The spinless Salpeter equation for a particle of mass 1 in the exponential well

In the continuum in three dimensions (ħ = c = 1), H = √(p² + 1) + V(r), with V = −3e^(−0.4r). Bound the lowest level E for ℓ = 0, 1 and 3. Gaps are relative to the binding energy below 1.

Bounds are rounded outwards (lower ones down, upper ones up). Gaps and other percentages come from the printed numbers.

Two local substitutes for the root give lower bounds. One is Herbst's inequality, which in the sector ℓ is |p| ≥ C/r with C = 2Γ(ℓ/2 + 1)²/Γ(ℓ/2 + ½)². It's applied after √(p² + 1) ≥ s|p| + √(1 − s²) for any s in [0, 1]. The other uses that the square root is operator monotone: for any φ(r), 1 + p² ≥ M = 1 + φ′ + (2ℓ + 2)φ/r − φ², so H ≥ V + √M if M ≥ 0. From above, the root lies below each tangent (1 + p² + μ²)/(2μ), which gives a Schrödinger operator, and Ritz's method can take it exactly in momentum space. All bounds are proved in interval arithmetic. Brackets show the gap to the best bound on the other side.

For ℓ = 0, where the binding energy is about 1.43 (uncertified):
- With C = 2/π and s = 0.68, V + 0.68C/r ≥ −1.65, with its minimum at r ≈ 0.69, and the mass adds about 0.733, so E ≥ −0.92 (35%).
- φ = 1.7r e^(−0.5r) gives M = 1 + 5.1e^(−0.5r) − 0.85r e^(−0.5r) − 2.89r²e^(−r) and E ≥ −0.54 (8.0%), tightest at r = 0.
- φ = 1.2r e^(−0.5r) + 0.35r/(0.5 + r) gives M = 1 + 1.05/(0.5 + r) + 3.6e^(−0.5r) − 0.6r e^(−0.5r) − 0.35r/(0.5 + r)² − 0.1225r²/(0.5 + r)² − 0.84r²e^(−0.5r)/(0.5 + r) − 1.44r²e^(−r) and E ≥ −0.451 (1.8%), tightest at r ≈ 1.4.
- The best φ solves a Klein–Gordon problem: a validated node count shows 1 + p² ≥ max(−0.441 − V, 0)², so E ≥ −0.441 (1.1%).
- The nonrelativistic tangent μ = 1 adds 1 to the level of p²/2 + V, at most −1.2863, so E ≤ −0.286 (11%).
- The tangent μ = 1.5 adds about 1.0833 to the level of p²/3 + V, at most −1.4616, so E ≤ −0.378 (4.4%).
- The radial function e^(−1.2r) has ⟨V⟩ = −648/343 ≈ −1.8892 and ⟨p²⟩ = 1.44, so Jensen's inequality would put its kinetic term below 1.5621. Its momentum density, ∝ p²/(p² + 1.44)⁴, gives about 1.4793, so E ≤ −0.409 (2.2%).
- Polynomials of 4, 6 and 8 terms times e^(−2r) give E ≤ −0.42529, −0.42536 and −0.42536 (2.6 s).
So −0.441 ≤ E ≤ −0.42536, a gap of 1.1%. The last Ritz step gained under 0.1% of that.

For ℓ = 1, where the binding energy is about 0.896 (uncertified):
- With C = π/2 and s = 0.78, V + 0.78C/r ≥ −0.8412, with its minimum at r ≈ 1.3, and the mass adds about 0.6258, so E ≥ −0.216 (36%).
- φ = 1.66r e^(−0.5r) gives M = 1 + 8.3e^(−0.5r) − 0.83r e^(−0.5r) − 2.7556r²e^(−r) and E ≥ 0.048 (6.3%), tightest at r ≈ 0 and 2.0.
- φ = 0.78r e^(−0.5r) + 0.99r/(1 + r) gives M = 1 + 4.95/(1 + r) + 3.9e^(−0.5r) − 0.39r e^(−0.5r) − 0.99r/(1 + r)² − 0.9801r²/(1 + r)² − 1.5444r²e^(−0.5r)/(1 + r) − 0.6084r²e^(−r) and E ≥ 0.083 (2.4%), tightest at r ≈ 1.7.
- The best φ gives E ≥ 0.0964 (0.89%).
- The nonrelativistic tangent μ = 1 adds 1 to the level of p²/2 + V, at most −0.72704, so E ≤ 0.2730 (20%).
- The tangent μ = 1.62 adds about 1.11864 to the level of p²/3.24 + V, at most −0.97216, so E ≤ 0.1465 (5.6%).
- The radial function r e^(−1.4r) has ⟨V⟩ = −50421/32768 ≈ −1.53873 and ⟨p²⟩ = 1.96, so Jensen's inequality would put its kinetic term below 1.72047. Its momentum density, ∝ p⁴/(p² + 1.96)⁶, gives about 1.64999, so E ≤ 0.1113 (1.7%).
- Polynomials of 4, 6 and 8 terms times r e^(−2r) give E ≤ 0.104510, 0.104413 and 0.104412 (2.6 s).
So 0.0964 ≤ E ≤ 0.104412, a gap of 0.89%. The last Ritz step gained under 0.1% of that.

For ℓ = 3, where the binding energy is about 0.224 (uncertified):
- With C = 9π/8 and s = 0.79, V + 0.79C/r ≥ 0, with its minimum at r → ∞, and the mass adds about 0.6131, so E ≥ 0.613 (73%).
- φ = 17/(10 + r) gives M = 1 + 136/(r(10 + r)) − 306/(10 + r)² and E ≥ 0.731 (20%), tightest at r ≈ 2.9.
- φ = 20.7/(10 + r) − 1.38e^(−0.5r) gives M = 1 + 165.6/(r(10 + r)) − 11.04e^(−0.5r)/r + 0.69e^(−0.5r) − 449.19/(10 + r)² + 57.132e^(−0.5r)/(10 + r) − 1.9044e^(−r) and E ≥ 0.7697 (3.1%), tightest at r ≈ 2.4 and 6.1.
- The best φ gives E ≥ 0.7739 (1.2%).
- The nonrelativistic tangent μ = 1 adds 1 to the level of p²/2 + V, at most −0.08912, so E ≤ 0.9109 (61%).
- The tangent μ = 1.62 adds about 1.11864 to the level of p²/3.24 + V, at most −0.31219, so E ≤ 0.8065 (15%).
- The radial function r³ e^(−1.3r) has ⟨V⟩ ≈ −0.82754 and ⟨p²⟩ = 1.69, so Jensen's inequality would put its kinetic term below 1.64013. Its momentum density, ∝ p⁸/(p² + 1.69)¹⁰, gives about 1.60533, so E ≤ 0.7778 (1.7%).
- Polynomials of 4, 6 and 8 terms times r³ e^(−1.2r) give E ≤ 0.776905, 0.776638 and 0.776617 (2.8 s).
So 0.7739 ≤ E ≤ 0.776617, a gap of 1.2%. The last Ritz step gained 0.77% of that.

The step from ℓ = 0 to ℓ = 1 is therefore between 0.521 and 0.546.